He₂³⁺ at a bond length of 15, lowest πu state: bounding the mean square of z from both sides by a moment bootstrap

An electron moves around two fixed nuclei on the z axis: A, of charge 2, at z = −7.5, and B, of charge 2, at z = 7.5. Its distances are a from A and b from B. E is the lowest level with angular momentum 1 about the z axis. In atomic units, without the constant Coulomb energy between A and B,
  H = −∇²/2 + V, with V = −2/a − 2/b.
Take it as known from a trial state that E ≤ −0.632845. The trial state's other means are not bounds, however. The task is to bound the mean square of z in the exact state, without a basis set.

Use the prolate spheroidal coordinates λ = (a + b)/15 and μ = (a − b)/15, and let p = λ² − μ², so that λ ≥ 1, −1 ≤ μ ≤ 1 and V = −8λ/(15p). The lowest state is unique and has no nodes beyond those that its symmetry forces, so it is χ times a function of λ and μ that is even in μ, where χ = x + iy. As ∇²χ = 0, ∇²(χf) = χΔf, where Δf = ∇²f + 2∇χ·∇f/χ. Then
  |∇λ|² = 4(λ² − 1)/(225p), |∇μ|² = 4(1 − μ²)/(225p), ∇λ·∇μ = 0, Δλ = 16λ/(225p), Δμ = −16μ/(225p).
The quantity to bound is the mean of O = 225λ²μ²/4. In the trial state, which comes from a large variational calculation, this mean is about 56.5 (computed).

Let ψ be the lowest state, ⟨X⟩ the mean of X with weight |ψ|², and g = ∇ ln(ψ/χ). For any function f, ⟨f(H − E)⟩ = 0, which after integrating by parts reads
  ⟨f|g|²/2 + f(V − E) − Δf/4⟩ = 0.
For any vector field Y, integrating by parts gives
  ⟨Y·g + div Y/2⟩ = 0,
where div includes the weight |χ|², so that div(h∇v) = ∇h·∇v + hΔv. Here Y and ∇f must stay bounded near the charges, have no jumps, and grow at most like a power, so that no boundary term is left. The bootstrap keeps a few of these identities, forgets that they come from a wave function, and allows any probability distribution of the configuration and of g that satisfies them. The bound is the most extreme mean of any allowed distribution. An identity that this distribution already satisfies can't improve it alone. One that it violates may not either, if other distributions tie with it. To prove a bound, add the identities with multipliers, so that f and Y become sums. Completing the square in g gives
  ⟨f(V − E) − Δf/4 + div Y/2 − |Y|²/(2f)⟩ ≤ 0, provided that f ≥ 0.
As f ≥ 0, this stays true with E raised to −0.632845. Call the function in these brackets U. Then if O + U ≥ C everywhere, ⟨O⟩ ≥ C, and if O − U ≤ C everywhere, ⟨O⟩ ≤ C. “Proved” means that this was verified rigorously for all configurations by Bernstein subdivision. Proved bounds are rounded outwards. Limits are for ε → 0⁺, and a vanishing probability can still add to a mean that is large there. The distributions are rounded, so they meet even the kept identities only to within about 3% of their terms.

Each round scans a list of 26 simple identities for single additions, taking each f with its matching Y. It also looks for groups, by adding all the identities up to some degree and, if they gain, dropping the least useful in turn. It sets aside additions that gain too little, are numerically doubtful, or would bring more than 6 new identities or 14 in all. Of the rest it keeps the one with the largest estimate of ln(old gap/new gap)/(n + 1), even if another has a better bound. Here n is the number of identities added, and the gap is to the trial state's mean of O. Any other additions shown are picked afterwards, and only if their bounds are worse and don't nearly tie. The tests on the distributions also come afterwards, and play no part in the choice.

First the lower bound. Start with (1) and (2):
  (1) f = 1: ⟨|g|²⟩/2 − 8⟨λ/p⟩/15 − E = 0.
  (2) Y = ∇λ: ⟨∇λ·g⟩ + 8⟨λ/p⟩/225 = 0.
These alone give nothing beyond the range of O itself (computed).

Round 1. Some of the candidate identities:
  (3) Y = μ∇μ: ⟨μ∇μ·g⟩ + 2⟨1/p⟩/225 − 2⟨μ²/p⟩/45 = 0.
  (4) f = μ²: ⟨μ²|g|²⟩/2 − 2⟨1/p⟩/225 + 2⟨μ²/p⟩/45 − 8⟨λμ²/p⟩/15 − E⟨μ²⟩ = 0.
  (5) Y = μ²∇λ: ⟨μ²∇λ·g⟩ + 8⟨λμ²/p⟩/225 = 0.
  (6) f = λ: ⟨λ|g|²⟩/2 − 4⟨λ/p⟩/225 − 8⟨λ²/p⟩/15 − E⟨λ⟩ = 0.
  (7) Y = λ∇λ: ⟨λ∇λ·g⟩ + 2⟨λ²/p⟩/45 − 2⟨1/p⟩/225 = 0.
Adding identities to those kept so far would give (computed):
  (4) and (5): ⟨O⟩ ≥ 24
  (6) and (7): ⟨O⟩ ≥ 9
  (3) and (6): ⟨O⟩ ≥ 43
Keep (3) and (6). Leaving one of them out would give, for example (computed):
  (3) alone: ⟨O⟩ ≥ 29
  (6) alone: ⟨O⟩ ≥ 7
With f = 162 + 80λ and Y = 2100∇λ − 1800μ∇μ, ⟨O⟩ ≥ 42.6 is proved.
The allowed distribution with the smallest ⟨O⟩ is about this one (computed), which no wave function has:
  probability 0.83 at λ = 1.109, μ = 0.86 (1.9 from B), with g = −8.38∇λ + 6.17∇μ
  probability 0.17 at λ = 1.5, μ = 0 (in the midplane), with g = −7.45∇λ

Round 2. Some of the candidate identities, tested on this distribution with E = −0.632845:
  (7) as above.
    Here the left side is −0.083 + 0.100 − 0.016 ≈ 0.001.
  (8) f = λ²: ⟨λ²|g|²⟩/2 + 2⟨1/p⟩/225 − 2⟨λ²/p⟩/45 − 8⟨λ³/p⟩/15 − E⟨λ²⟩ = 0.
    Here the left side is 0.59 + 0.02 − 0.10 − 1.37 + 0.89 ≈ 0.03.
  (9) Y = λ²∇λ: ⟨λ²∇λ·g⟩ + 4⟨λ³/p⟩/75 − 4⟨λ/p⟩/225 = 0.
    Here the left side is −0.099 + 0.137 − 0.035 ≈ 0.003.
  (10) Y = λμ∇μ: ⟨λμ∇μ·g⟩ + 2⟨λ/p⟩/225 − 2⟨λμ²/p⟩/45 = 0.
    Here the left side is 0.0461 + 0.0177 − 0.0617 ≈ 0.0021.
  (11) Y = λμ²∇λ: ⟨λμ²∇λ·g⟩ + 2⟨λ²μ²/p⟩/45 − 2⟨μ²/p⟩/225 = 0.
    Here the left side is −0.0476 + 0.0684 − 0.0111 ≈ 0.0097.
Adding identities to those kept so far would give (computed):
  (7): ⟨O⟩ ≥ 44.5
  (8) and (9): ⟨O⟩ ≥ 46.4
  (10): ⟨O⟩ ≥ 43.3
  (11): ⟨O⟩ ≥ 48.0
Keep (11). With f = 231 + 7λ and Y = (1540 + 600λμ²)∇λ − 1600μ∇μ, ⟨O⟩ ≥ 47.8 is proved.
The allowed distribution with the smallest ⟨O⟩ is about this one (computed), which no wave function has:
  probability 0.799 at λ = 1.092, μ = 0.83 (2.0 from B), with g = −8.34∇λ + 5.56∇μ
  probability 0.13 at λ = 1.255, μ = 1 (on the axis, 1.9 from B), with g = −9.56∇λ + 6.67∇μ
  probability 0.071 at λ = 1.8, μ = 0 (in the midplane), with g = −6.32∇λ

Round 3. Some of the candidate identities, tested on this distribution with E = −0.632845:
  (4) as above.
    Here the left side is 0.329 − 0.016 + 0.059 − 0.788 + 0.431 ≈ 0.015.
  (5) as above.
    Here the left side is −0.0533 + 0.0525 ≈ −0.0008.
  (7) as above.
    Here the left side is −0.087 + 0.103 − 0.016 ≈ 0.000.
  (8) as above.
    Here the left side is 0.61 + 0.02 − 0.10 − 1.41 + 0.88 ≈ 0.00.
  (9) as above.
    Here the left side is −0.107 + 0.141 − 0.037 ≈ −0.003.
Adding identities to those kept so far would give (computed):
  (4) and (5): ⟨O⟩ ≥ 50.7
  (5): ⟨O⟩ ≥ 48.4
  (7): no gain (meaning under about 1% of what is left to gain)
  (8) and (9): ⟨O⟩ ≥ 48.8
Keep (4) and (5). With f = 352 + 20λ + 180μ² and Y = (2800 + 300μ² + 1330λμ²)∇λ − 3700μ∇μ, ⟨O⟩ ≥ 50.4 is proved.
The allowed distribution with the smallest ⟨O⟩ is about this one (computed), which no wave function has:
  probability 0.823 at λ = 1.119, μ = 0.8 (2.4 from B), with g = −8.06∇λ + 6.05∇μ
  probability 0.14 at λ = 1.3, μ = 1 (on the axis, 2.3 from B), with g = −8.65∇λ + 6.63∇μ
  probability 0.03 at λ = 1.8, μ = 0 (in the midplane), with g = −7.22∇λ
  probability 0.007 at λ = 1, μ = 0.87 (between A and B, 0.98 from B), with g = −7.94∇λ + 6.33∇μ
  probability 0.45ε at λ = 1 + ε, μ = 1 (at B), with g = −8.03∇λ + 6.7∇μ

Round 4. Some of the candidate identities, tested on this distribution with E = −0.632845:
  (10) as above.
    Here the left side is 0.0473 + 0.0181 − 0.0655 ≈ −0.0001.
  (12) Y = μ⁴∇λ: ⟨μ⁴∇λ·g⟩ + 8⟨λμ⁴/p⟩/225 = 0.
    Here the left side is −0.0414 + 0.0399 ≈ −0.0015.
  (13) f = μ⁴: ⟨μ⁴|g|²⟩/2 − 4⟨μ²/p⟩/75 + 28⟨μ⁴/p⟩/225 − 8⟨λμ⁴/p⟩/15 − E⟨μ⁴⟩ = 0.
    Here the left side is 0.239 − 0.070 + 0.124 − 0.598 + 0.304 ≈ −0.001.
  (7) as above.
    Here the left side is −0.087 + 0.103 − 0.016 ≈ 0.000.
Adding identities to those kept so far would give (computed):
  (10): ⟨O⟩ ≥ 50.7
  (12) and (13): ⟨O⟩ ≥ 52.3
  (7): no gain
Keep (12) and (13). Leaving one of them out would give, for example (computed):
  (12) alone: ⟨O⟩ ≥ 50.9
  (13) alone: no gain
With f = 447.6 + 3λ + 630μ² − 200μ⁴ and Y = (3020 + 4500μ² + 1400λμ² − 2000μ⁴)∇λ − 6100μ∇μ, ⟨O⟩ ≥ 52.1 is proved.

Now the upper bound. Start with (1) and (2).
No bound is found with these alone, so the search first adds (14) and (15):
  (14) f = λ³: ⟨λ³|g|²⟩/2 + 2⟨λ/p⟩/75 − 2⟨λ³/p⟩/25 − 8⟨λ⁴/p⟩/15 − E⟨λ³⟩ = 0.
  (15) Y = λ³∇λ: ⟨λ³∇λ·g⟩ + 14⟨λ⁴/p⟩/225 − 2⟨λ²/p⟩/75 = 0.
With f = 70λ³ − 69 and Y = (200λ³ − 50)∇λ, ⟨O⟩ ≤ 124 is proved.
The allowed distribution with the largest ⟨O⟩ is about this one (computed), which no wave function has:
  probability 0.972 at λ = 1.49, μ = 1 (on the axis, 3.7 from B), with g = −3.76∇λ
  probability 0.028 at λ = 1.01, μ = 1 (on the axis, 0.075 from B), with g = −50∇λ

Round 1. Some of the candidate identities, tested on this distribution with E = −0.632845:
  (3) as above.
    Here the left side is 0 + 0.0195 − 0.0973 ≈ −0.0778.
  (6) as above.
    Here the left side is 0.81 − 0.05 − 1.70 + 0.93 ≈ −0.01.
  (7) as above.
    Here the left side is −0.122 + 0.142 − 0.019 ≈ 0.001.
  (16) Y = λ²μ∇μ: ⟨λ²μ∇μ·g⟩ + 2⟨λ²/p⟩/225 − 2⟨λ²μ²/p⟩/45 = 0.
    Here the left side is 0 + 0.028 − 0.142 ≈ −0.114.
Adding identities to those kept so far would give (computed):
  (3): ⟨O⟩ ≤ 75
  (6) and (7): ⟨O⟩ ≤ 109
  (16): ⟨O⟩ ≤ 68
Keep (16). With f = 61 + 64λ³ and Y = (660 + 300λ³)∇λ − 1200λ²μ∇μ, ⟨O⟩ ≤ 68.2 is proved.
The allowed distribution with the largest ⟨O⟩ is about this one (computed), which no wave function has:
  probability 0.855 at λ = 1.171, μ = 0.89 (2.1 from B), with g = −6.97∇λ + 8.94∇μ
  probability 0.078 at λ = 1.7, μ = 1 (on the axis, 5.3 from B), with g = −5.68∇λ + 9.24∇μ
  probability 0.067 at λ = 1, μ = 0.9 (between A and B, 0.75 from B), with g = −7.68∇λ + 8.64∇μ

Round 2. Some of the candidate identities, tested on this distribution with E = −0.632845:
  (9) as above.
    Here the left side is −0.116 + 0.156 − 0.038 ≈ 0.002.
  (17) Y = λ²μ²∇λ: ⟨λ²μ²∇λ·g⟩ + 4⟨λ³μ²/p⟩/75 − 4⟨λμ²/p⟩/225 = 0.
    Here the left side is −0.097 + 0.126 − 0.031 ≈ −0.002.
  (3) as above.
    Here the left side is 0.0527 + 0.0166 − 0.0665 ≈ 0.0028.
  (18) f = λ²μ²: ⟨λ²μ²|g|²⟩/2 − 2⟨λ²/p⟩/225 + 2⟨μ²/p⟩/225 − 8⟨λ³μ²/p⟩/15 − E⟨λ²μ²⟩ = 0.
    Here the left side is 0.59 − 0.02 + 0.01 − 1.26 + 0.76 ≈ 0.08.
  (7) as above.
    Here the left side is −0.093 + 0.111 − 0.017 ≈ 0.001.
Adding identities to those kept so far would give (computed):
  (9): no gain
  (3): ⟨O⟩ ≤ 66.4
  (17) and (18): ⟨O⟩ ≤ 58.7
  (7): no gain
Keep (17) and (18). Leaving one of them out would give, for example (computed):
  (17) alone: ⟨O⟩ ≤ 67.2
  (18) alone: ⟨O⟩ ≤ 62.6
With f = −8.3 + 59.3λ³ + 169λ²μ² and Y = (290 + 500λ³ + 900λ²μ²)∇λ − 1700λ²μ∇μ, ⟨O⟩ ≤ 58.8 is proved.
The allowed distribution with the largest ⟨O⟩ is about this one (computed), which no wave function has:
  probability 0.83 at λ = 1.141, μ = 0.82 (2.4 from B), with g = −7.99∇λ + 7.97∇μ
  probability 0.17 at λ = 1.356, μ = 1 (on the axis, 2.7 from B), with g = −7.09∇λ + 6.94∇μ
  probability 0.85ε at λ = 1 + ε, μ = 1 (at B), with g = −7.68∇λ + 7.73∇μ

Round 3. Some of the candidate identities, tested on this distribution with E = −0.632845:
  (19) Y = λμ³∇μ: ⟨λμ³∇μ·g⟩ + 2⟨λμ²/p⟩/75 − 14⟨λμ⁴/p⟩/225 = 0.
    Here the left side is 0.0385 + 0.0456 − 0.0859 ≈ −0.0018.
  (7) as above.
    Here the left side is −0.094 + 0.112 − 0.017 ≈ 0.001.
  (4) as above.
    Here the left side is 0.392 − 0.017 + 0.067 − 0.913 + 0.461 ≈ −0.010.
  (5) as above.
    Here the left side is −0.0594 + 0.0609 ≈ 0.0015.
Adding identities to those kept so far would give (computed):
  (19): ⟨O⟩ ≤ 57.78
  (7): ⟨O⟩ ≤ 58.57
  (4) and (5): ⟨O⟩ ≤ 58.20
Keep (19). With f = 5.4 + 32λ³ + 253λ²μ² and Y = (389 + 270λ³ + 1600λ²μ²)∇λ + (−1650λ²μ − 500λμ³)∇μ, ⟨O⟩ ≤ 57.84 is proved.
The allowed distribution with the largest ⟨O⟩ is about this one (computed), which no wave function has:
  probability 0.43 at λ = 1.215, μ = 0.74 (3.6 from B), with g = −8.11∇λ + 7.66∇μ
  probability 0.4 at λ = 1.065, μ = 0.9 (1.2 from B), with g = −7.9∇λ + 7.5∇μ
  probability 0.17 at λ = 1.34, μ = 1 (on the axis, 2.6 from B), with g = −7.29∇λ + 6.77∇μ

Round 4. Some of the candidate identities, tested on this distribution with E = −0.632845:
  (7) as above.
    Here the left side is −0.093 + 0.110 − 0.017 ≈ 0.000.
  (4) as above.
    Here the left side is 0.380 − 0.017 + 0.065 − 0.885 + 0.462 ≈ 0.005.
  (5) as above.
    Here the left side is −0.0583 + 0.0590 ≈ 0.0007.
  (8) as above.
    Here the left side is 0.73 + 0.02 − 0.11 − 1.51 + 0.88 ≈ 0.01.
  (9) as above.
    Here the left side is −0.113 + 0.151 − 0.038 ≈ 0.000.
Adding identities to those kept so far would give (computed):
  (7): no gain
  (4) and (5): ⟨O⟩ ≤ 57.10
  (8) and (9): ⟨O⟩ ≤ 57.70
Keep (4) and (5). Leaving one of them out would give, for example (computed):
  (4) alone: no gain
  (5) alone: ⟨O⟩ ≤ 57.66
With f = 12.8 + 130μ² + 14.43λ³ + 261λ²μ² and Y = (−64.3 + 1600μ² + 120λ³ + 1700λ²μ²)∇λ + (−1750λ²μ − 1060λμ³)∇μ, ⟨O⟩ ≤ 57.13 is proved.

Together, 52.1 ≤ ⟨O⟩ ≤ 57.13.